Delsarte–Yudin bounds for 26 particles on a circle with the harmonic contact repulsion max(0, 1 − r/1.7)²

N = 26 classical particles lie on the unit circle in ℝ², and r is the chord between two. The energy E sums max(0, 1 − r/1.7)² over all 325 pairs, and E₀ is its minimum. Particles may coincide.

Bounds are rounded outwards (lower ones down, upper ones up). Gaps and the slack on the trial come from the printed bounds.

Write max(0, 1 − r/1.7)² as f(t), with t = x·y = 1 − r²/2. For a pair at the angle θ put P_k(t) = cos kθ. By the addition theorem, each structure factor S_k = 1 + (1/13) Σ_pairs P_k(t) is a sum of squares. For h = Σ c_k P_k,
E = 338 c₀ − 13 h(1) + Σ_pairs (f − h) + 13 Σ_(k≥1) c_k S_k,
so E₀ ≥ 338 c₀ − 13 h(1) if h ≤ f and c₁, c₂, … ≥ 0. Numerically f = 0.188 + 0.317 P₁ + 0.192 P₂ + 0.0905 P₃ + 0.0455 P₄ + 0.0305 P₅ + 0.0214 P₆ + 0.0150 P₇ + 0.0118 P₈ + … No coefficient with 1 ≤ k ≤ 20 is below −10⁻⁵.

Linear programs find h, and interval arithmetic proves h ≤ f. The dual optimum (uncertified) gives a particle w partners at each contact point t, and its first negative S_k shows the least degree worth trying next.
degree | t (w) with w ≥ 0.01 | f(t) | lower bound | next S_k ≤ −0.002 (k ≤ 30) | seconds
1 | −0.04 (25) | 0.023 | 7.4 | S₂ = −24 | 0.03
2 | −1 (8.5), 0.458 (16.5) | 0, 0.15 | 32.1 | S₃ = −24 | 0.02
3 | −0.714 (12.8), 0.67 (12.2) | 0, 0.273 | 43.14 | S₄ = −24 | 0.03
4 | −1 (5.2), −0.322 (10.3), 0.777 (9.6) | 0, 0.002, 0.369 | 46.17 | S₅ = −24 | 0.03
5 | −0.868 (8.6), −0.016 (8.5), 0.837 (7.9) | 0, 0.026, 0.441 | 48.08 | S₆ = −24 | 0.04
7 | −0.925 (6.5), −0.391 (6.4), 0.364 (6.4), 0.9 (5.7) | 0, 0.0004, 0.113, 0.543 | 49.92 | S₈ = −23 | 0.03
9 | −0.952 (5.2), −0.593 (5.2), −0.012 (5.1), 0.568 (5.1), 0.93 (4.5) | 0, 0, 0.027, 0.205, 0.608 | 50.669 | S₁₀ = −23 | 0.03
12 | −1 (2), …, −0.112 (3.7), 0.346 (3.9), 0.731 (3.8), 0.952 (3.3) | 0, …, 0.015, 0.107, 0.323, 0.669 | 51.054 | S₁₃ = −21 | 0.06
30 | −1 (0.91), …, 0.594 (1.6), 0.753 (1.9), 0.886 (2), 0.971 (2) | 0, …, 0.221, 0.344, 0.517, 0.737 | 51.256406 | – | 0.1

The best of 300 descents has, numerically, the same distances around every particle. Its pairs lie at t = −1 (×13), −0.971 (×26), −0.885 (×26), −0.749 (×26), −0.568 (×26), −0.355 (×26), −0.121 (×26), 0.121 (×26), 0.355 (×26), 0.568 (×26), 0.749 (×26), 0.885 (×26), 0.971 (×26), where f = 0, 0, 0, 0, 0, 0.001010, 0.01426, 0.04834, 0.1100, 0.2055, 0.3397, 0.5162, 0.7365 (at the unrounded t). Its S_k start 0, 0, 0, 0, 0, 0, 0, 0. Its verified energy gives 51.256406 ≤ E₀ ≤ 51.256786. Random positions average 61.194, so the correlation energy (the amount that the upper bound saves) is 9.937. Relative to the correlation energy, the gap is 441% at degree 1, 193% at 2, 82% at 3, 51% at 4, 32% at 5, 13% at 7, 5.9% at 9, 2.0% at 12 and 0.0038% at 30.

A short certificate is exactly
h = 0.1817 + 0.3052 P₁ + 0.1803 P₂ + 0.0801 P₃ + 0.0357 P₄ + 0.0211 P₅ + 0.0126 P₆ + 0.0067 P₇ + 0.0037 P₈ + 0.0017 P₉,
with h ≤ f proved on 25 subintervals. It has h(1) = 0.8288 against f(1) = 1, so E₀ ≥ 50.640. Its slack on the trial is 0.617. From unrounded values, the S_k supply under 0.1% of that. The table shares out the rest, assigning the trial's pairs to the nearest local minimum of f − h.
t | P₁, P₂, P₃, P₄, P₅, P₆, P₇, P₈, P₉ | f | h | pairs | share of slack
−0.952 | −0.952, 0.813, −0.595, 0.321, −0.015, −0.291, 0.57, −0.794, 0.942 | 0 | −0.00008 | 65 | 4.6%
−0.593 | −0.593, −0.297, 0.945, −0.824, 0.032, 0.786, −0.964, 0.358, 0.54 | 0 | −0.00015 | 52 | 3.7%
−0.403 | −0.403, −0.675, 0.947, −0.088, −0.876, 0.794, 0.236, −0.984, 0.558 | 0.00021 | 0.00010 | 26 | 0.7%
−0.023 | −0.023, −0.999, 0.069, 0.996, −0.115, −0.99, 0.16, 0.983, −0.206 | 0.02515 | 0.02510 | 52 | 3.2%
0.571 | 0.571, −0.348, −0.968, −0.758, 0.103, 0.875, 0.897, 0.149, −0.727 | 0.20714 | 0.20714 | 78 | 22.9%
0.929 | 0.929, 0.726, 0.42, 0.054, −0.319, −0.647, −0.883, −0.994, −0.964 | 0.60581 | 0.60561 | 52 | 64.9%

The same h gives E₀ ≥ 0.09085N² − 0.4144N for every N.
N | lower | upper
24 | 42.384 | 42.847
25 | 46.421 | 46.956
26 | 50.640 | 51.256786
27 | 55.040 | 55.750
28 | 59.623 | 60.425